Moment hierarchy for the spin-1/2 Heisenberg model on a 2/5-depleted square lattice, J = (1, 0.5, −1, 0.5)

Spins 1/2 sit on an infinite square lattice with 2/5 of its sites removed. Its 2D cell has six sites (A1, A2, B1, B2, C, D), and C(1,−1) is C shifted by (1,−1) cells. Each cell's seven bonds form four symmetry classes:
class 1, J₁ = 1: A1–A2 (making dimers)
class 2, J₂ = 0.5: A1–B1, A2–B2 (making dimers)
class 3, J₃ = −1: B1–C, B2–C(1,−1) (making three-site paths)
class 4, J₄ = 0.5: A1–D(−1,0), A2–D (making three-site paths)
H = Σ J Sᵢ·Sⱼ counts each bond once, with ħ = 1. Bound the ground-state energy per site, e.

Bounds and proved ranges are rounded outwards (lower ends down, upper ends up), and a tiny safety margin can shift even round values. Gaps and percentages come from the printed numbers.

Let c₁, c₂, c₃, c₄ be the means of ⟨S·S⟩ over each class. Then e = (1/6)c₁ + (1/6)c₂ − (1/3)c₃ + (1/6)c₄. Squares give a first bound. Their four-spin terms cancel by S×S = iS, and an unbonded pair is given its extreme S·S.
Let S be A1's spin, and L₁ the spin of A2, L₂ the spin of B1 and L₄ the spin of D(−1,0). For U = −2.5 S − 0.5 L₁ − 0.5 L₂ − 0.5 L₄ + iS×(L₁ + L₂ + L₄) and V = 1.2 + S·(L₁ + L₂ + L₄),
  0 ≤ U†·U + V² = 6.1275 + 7.9 S·L₁ + 7.9 S·L₂ + 7.9 S·L₄ + L₁² + 2L₁·L₂ + 2L₁·L₄ + L₂² + 2L₂·L₄ + L₄².
On average S·L₁ = c₁, S·L₂ = c₂, S·L₄ = c₄, L₁² = 0.75, L₁·L₂ ≤ 0.25, L₁·L₄ ≤ 0.25, L₂² = 0.75, L₂·L₄ ≤ 0.25 and L₄² = 0.75, so 7.9 c₁ + 7.9 c₂ + 7.9 c₄ ≥ −9.8775.
Multiplying by 0.0211 gives e ≥ −0.20842 + R, with the remainder R = −0.00003 c₁ − 0.00003 c₂ − 0.33334 c₃ − 0.00003 c₄ (rounded away from zero). Since c₁ ≤ 1/4, c₂ ≤ 1/4, c₃ ≤ 1/4 and c₄ ≤ 1/4, R ≥ −0.08336. So e ≥ −0.2918.

Any state bounds e from above. These repeat a unit along the given cell vectors, perhaps with commuting or disjoint gates on top, so that interval arithmetic can evaluate them on the infinite lattice.
optimized unit | repeated by | e ≤
twelve unentangled spins | (2,0) (0,1) | −0.2083
twelve spins with 14 commuting gates exp(−iθSᶻSᶻ), one a bond, in local axes | (2,0) (0,1) | −0.2652
one 16-site and one 8-site cluster | (2,1) (2,−1) | −0.2679
one 12-site cluster joined by two 4-site gates | (2,0) (0,1) | −0.2721

The matrix ⟨P†Q⟩ over any list of operators is positive semidefinite in every state. A ground state averaged over symmetries keeps its energy, so entries can be equated under translations and 2 point operations, and many vanish or coincide by spin symmetries and time reversal. Optimizing over the remaining entries, or moments, is a semidefinite program, whose dual certificate is verified in interval arithmetic. Lists are centred on A1, B1, C and D, with 1 included, and reach is the sum of an operator's sites' distances from the centre, in bonds. For example, with A1, A2, B1 as sites 0 to 2, the matrix's real part, summed over components, includes
P \ Q | S₀ | S₁ | S₂ | iS₀×S₁ | iS₀×S₂
S₀ | 3/4 | c₁ | c₂ | −c₁ | −c₂
S₁ | c₁ | 3/4 | ⟨S₁·S₂⟩ | c₁ | 0
S₂ | c₂ | ⟨S₁·S₂⟩ | 3/4 | 0 | c₂
iS₀×S₁ | −c₁ | c₁ | 0 | 3/8 − (1/2)c₁ | (1/2)⟨S₁·S₂⟩
iS₀×S₂ | −c₂ | 0 | c₂ | (1/2)⟨S₁·S₂⟩ | 3/8 − (1/2)c₂

rung | operators added (how many at each centre) | moments | e ≥ | relative gap to −0.2721 | uncertified c₁, c₂, c₃, c₄ | seconds
1 | Sᵢ to reach 1 (4+3+3+3) | 10 | −0.6251 | 130% | −0.75, −0.75, 0.75, −0.75 | <0.1
2 | Sᵢ to reach 6 (41+36+35+39) | 250 | −0.6251 | 130% | −0.75, −0.75, 0.75, −0.75 | <0.1
3 | Sᵢ·Sⱼ on bonds to reach 5 (12+9+8+12) | 303 | −0.3455 | 27% | −0.52, −0.52, 0.25, −0.52 | <0.1
4 | Sᵢ×Sⱼ on bonds to reach 7 (19+15+14+18) | 529 | −0.2871 | 5.5% | −0.48, −0.38, 0.24, −0.38 | 0.2
5 | rank-2 SᵢSⱼ on bonds to reach 5 (12+9+8+12) | 529 | −0.2871 | 5.5% | −0.48, −0.38, 0.24, −0.38 | 0.2
6 | products of spins two steps apart to reach 2 (21+12+9+15) | 790 | −0.2802 | 3.0% | −0.46, −0.36, 0.24, −0.38 | 0.5
7 | three-spin products to reach 3 (28+16+12+20) | 1384 | −0.2786 | 2.4% | −0.47, −0.36, 0.24, −0.37 | 1
8 | Sᵢ to reach 8 (69+64+61+69); Sᵢ×Sⱼ on bonds to reach 11 (40+35+34+38); products of spins two steps apart to reach 6 (63+48+45+63); three-spin products to reach 6 (52+36+28+52) | 4415 | −0.2774 | 1.9% | −0.47, −0.36, 0.24, −0.36 | 27
Rank 2 is the symmetric traceless part of the tensor product, and pairs two steps apart get all three products. Three-spin products live on connected triples, as Sᵢ(Sⱼ·Sₖ) and Sᵢ·(Sⱼ×Sₖ). The levels of a two-arm star require c₁ + c₂ ≥ −1, but rungs 1, 2 and 3 have −1.50, −1.50 and −1.04. Rung 4 has −0.86.

Starting from rung 7's −0.2786, each group of operators is either dropped or extended by one shell, and the extensions' gains were used to choose rung 8:
operators | e ≥ if dropped | next reach (how many) | moments | e ≥ if extended
Sᵢ | −0.2804 | 7 (55+49+47+53) | 1688 | −0.2785
Sᵢ·Sⱼ on bonds | −0.2786 | 7 (19+15+14+18) | 1486 | −0.2786
Sᵢ×Sⱼ on bonds | −0.2806 | 9 (28+24+22+26) | 1638 | −0.2784
rank-2 SᵢSⱼ on bonds | −0.2786 | 7 (19+15+14+18) | 1486 | −0.2786
products of spins two steps apart | −0.2794 | 4 (39+27+21+39) | 1682 | −0.2781
three-spin products | −0.2802 | 5 (32+20+12+28) | 1514 | −0.2785
Dropping Sᵢ×Sⱼ on bonds costs most, 0.002 or 31% of that rung's gap. Of the extensions that were run, that of products of spins two steps apart gains most, 0.0005 or 7.7% of that rung's gap. Adding Sᵢ·Sⱼ on bonds gained 0.2796 at first, but none of that is lost by dropping them now.

Rung 8 raises the −0.2918 worked out above to −0.2774, with a separate certificate that isn't printed. So −0.2774 ≤ e ≤ −0.2721, which is 0.0638 to 0.0691 below the unentangled state's −0.2083. Quantum Monte Carlo on 864 sites at temperature 1/40 gives an uncertified −0.2726 ± 0.0001, 91% of the way from the lower bound to the upper. Minimizing and maximizing a mean under rung 7 and e ≤ −0.2721 bounds it too.
symmetry-averaged mean | rung 8, uncertified | best trial state | proved range
c₁ | −0.468 | −0.471 | −0.597 to −0.314
c₂ | −0.357 | −0.344 | −0.482 to −0.220
c₃ | 0.240 | 0.238 | not run
c₄ | −0.359 | −0.341 | −0.455 to −0.244
S·S on A1–D (2 steps) | 0.210 | not run | 0.135 to 0.240
S·S on A1–B2 (2 steps) | 0.225 | not run | ≥ 0.139
S·S on A1–A1(1,0) (3 steps) | −0.127 | not run | −0.255 to 0.039
S·S on A1–B2(−1,0) (3 steps) | −0.164 | not run | not run
S·S on A1–B1(1,0) (4 steps) | 0.161 | not run | not run

At other values of J₃, rung 7 and a state with commuting gates, its repeating unit and angles chosen afresh for each row, give these bounds, beside the rung's uncertified means:
J₃ | e ≥ | e ≤ | relative gap | c₁ | c₂ | c₃ | c₄ | S·S on A1–D
−1.75 | −0.3392 | −0.3256 | 4.2% | −0.48 | −0.33 | 0.24 | −0.37 | 0.22
−1.5 | −0.3189 | −0.3054 | 4.4% | −0.47 | −0.34 | 0.24 | −0.37 | 0.22
−1.25 | −0.2987 | −0.2853 | 4.7% | −0.47 | −0.35 | 0.24 | −0.37 | 0.22
−0.75 | −0.2587 | −0.2454 | 5.4% | −0.46 | −0.37 | 0.24 | −0.37 | 0.21
−0.5 | −0.2391 | −0.2257 | 5.9% | −0.46 | −0.38 | 0.23 | −0.36 | 0.21
0 | −0.2031 | −0.1872 | 8.5% | −0.43 | −0.44 | 0.00 | −0.35 | 0.21